Positive kernels for the spin-1 chain with Heisenberg couplings (1/r)(3/4)^(r − 1) and short-range Heisenberg bonds

Each site n ∈ ℤ has a spin Sₙ of length 1 (ħ = 1), and

H = Σₙ Σᵣ J(r) Sₙ·Sₙ₊ᵣ + Σₙ [−0.5 Sₙ·Sₙ₊₁],

with J(r) = (1/r)(3/4)^(r − 1) for every r ≥ 1. Bound the ground-state energy per site, e, with no cut-off on the range.

Bounds are rounded outwards (lower ones down, upper ones up), and each term of a lower bound, such as the self-energy, is rounded down. Gaps and percentages come from the printed numbers.

For a block of ℓ adjacent spins with total spin T, let Q(ℓ) = T² ≥ 0. Summed over positions, it holds each pair at distance r < ℓ with weight 2(ℓ − r), and each Sₙ² with weight ℓ. Since J = 1, 3/8, 3/16, 27/256, 81/1280, 81/2048, … is convex, the numbers a(ℓ) = [J(ℓ − 1) − 2J(ℓ) + J(ℓ + 1)]/2 are positive: a(4) = 51/2560, a(5) ≈ 0.00923, a(6) ≈ 0.00480, a(7) ≈ 0.00269, …. Per site, the sum of a(ℓ)Q(ℓ) over ℓ ≥ 4 is ½G(0) Sₙ² + Σᵣ G(r) Sₙ·Sₙ₊ᵣ, where G equals J for r ≥ 3 and continues inwards along a straight line, G(2) = 69/256, G(1) = 45/128 and G(0) = 111/256. G is called a positive kernel because this operator is nonnegative.

Taking that operator out of H leaves J − G = 83/128 at r = 1 and 27/256 at r = 2, the short-range terms, and the self-energy −(111/512) Sₙ² = −111/256. Apart from that constant, this is the sum of the translates of

K = (19/256) (S₁·S₂ + S₂·S₃) + (27/256) S₁·S₃,

and so at least K's lowest level per site. The sectors of K begin at −65/256 ≈ −0.25391 for total spin 0 (1 multiplet), −27/128 ≈ −0.211 for 1 (3), −0.03125 for 2 (2) and 65/256 ≈ 0.254 for 3 (1). So e ≥ −0.254 − 0.4336 = −0.6876.

A matrix-product state of bond dimension 24, with blocks of over 49 spins bounded piecewise by Cauchy–Schwarz, gives e ≤ −0.5340. It has ⟨Q(4)⟩ = 1.72, ⟨Q(5)⟩ = 1.70, ⟨Q(6)⟩ = 1.64, ⟨Q(7)⟩ = 1.68 and ⟨Q(12)⟩ = 1.67. Its Σ a(ℓ)⟨Q(ℓ)⟩ over 4 ≤ ℓ ≤ 49 is 0.0696, which is 45% of the gap from −0.5340 down to −0.6876.

Using only blocks with ℓ ≥ 6 gives G(0), …, G(4) ≈ 0.18193, 0.1582, 0.1345, 0.1107, 0.0870, so J − G ≈ 0.8418, 0.2405, 0.0768, 0.0185. Sharing each remaining term unevenly among its copies on five spins gives

K = 0.04 S₁·S₂ + 0.1309 S₂·S₃ + 0.1309 S₃·S₄ + 0.04 S₄·S₅ + 0.08 S₁·S₃ + 0.0805 S₂·S₄ + 0.08 S₃·S₅ + 0.0384 S₁·S₄ + 0.0384 S₂·S₅ + 0.0185 S₁·S₅.

The lowest sectors of K begin at −0.380 for total spin 0, −0.38594 for 1, −0.381 for 2 and −0.281 for 3. So e ≥ −0.3860 − 0.1820 (self-energy) − 0.0003 (rounding of the couplings) = −0.5683.

Below, couplings that fit in a cluster are bounded by minimizing over density matrices with equal left and right marginals. The longer ones are each set to their least value, −2 J(r), or absorbed in a kernel that equals J at those distances. It is the straight line, or an optimized one that may hold any squares of weighted sums of 25 adjacent spins. A gap is the distance to −0.5340 as a fraction of |e| ≈ 0.5340.

spins | ΣJ beyond the cluster | bond by bond | gap | straight line | gap | optimized | gap | its time
3 | 0.47 | −1.822 | 241% | −0.6876 | 29% | −0.619 | 16% | 0.09 s
4 | 0.29 | −1.322 | 148% | −0.645 | 21% | −0.596 | 12% | 0.1 s
5 | 0.18 | −0.980 | 84% | −0.561 | 5.1% | −0.548 | 2.6% | 0.1 s
6 | 0.12 | −0.835 | 56% | −0.561 | 5.1% | −0.548 | 2.6% | 0.3 s
7 | 0.078 | −0.728 | 36% | −0.547 | 2.4% | −0.5382 | 0.79% | 5 s

Altogether −0.5382 ≤ e ≤ −0.5340. The lower bound comes from the table's optimized entry for seven spins, by a separate certificate that is not printed. On seven spins the optimized kernel leaves a gap of 0.0042, 46 times smaller than the 0.1940 from bounding far bonds one by one. The kernels there, and the uncertified means of Sₙ·Sₙ₊ᵣ, are:

r | J | straight-line G | optimized G | mean with the optimized G | in the trial state
0 | – | 0.087 | 0.115 | – | –
1 | 1.0 | 0.078 | 0.111 | −0.793 | −1.091
2 | 0.38 | 0.069 | 0.100 | −0.576 | −0.076
3 | 0.19 | 0.060 | 0.086 | 0.369 | 0.283
4 | 0.11 | 0.052 | 0.070 | 0.369 | −0.125
5 | 0.063 | 0.043 | 0.053 | −0.576 | −0.017
6 | 0.040 | 0.034 | 0.038 | −0.793 | 0.046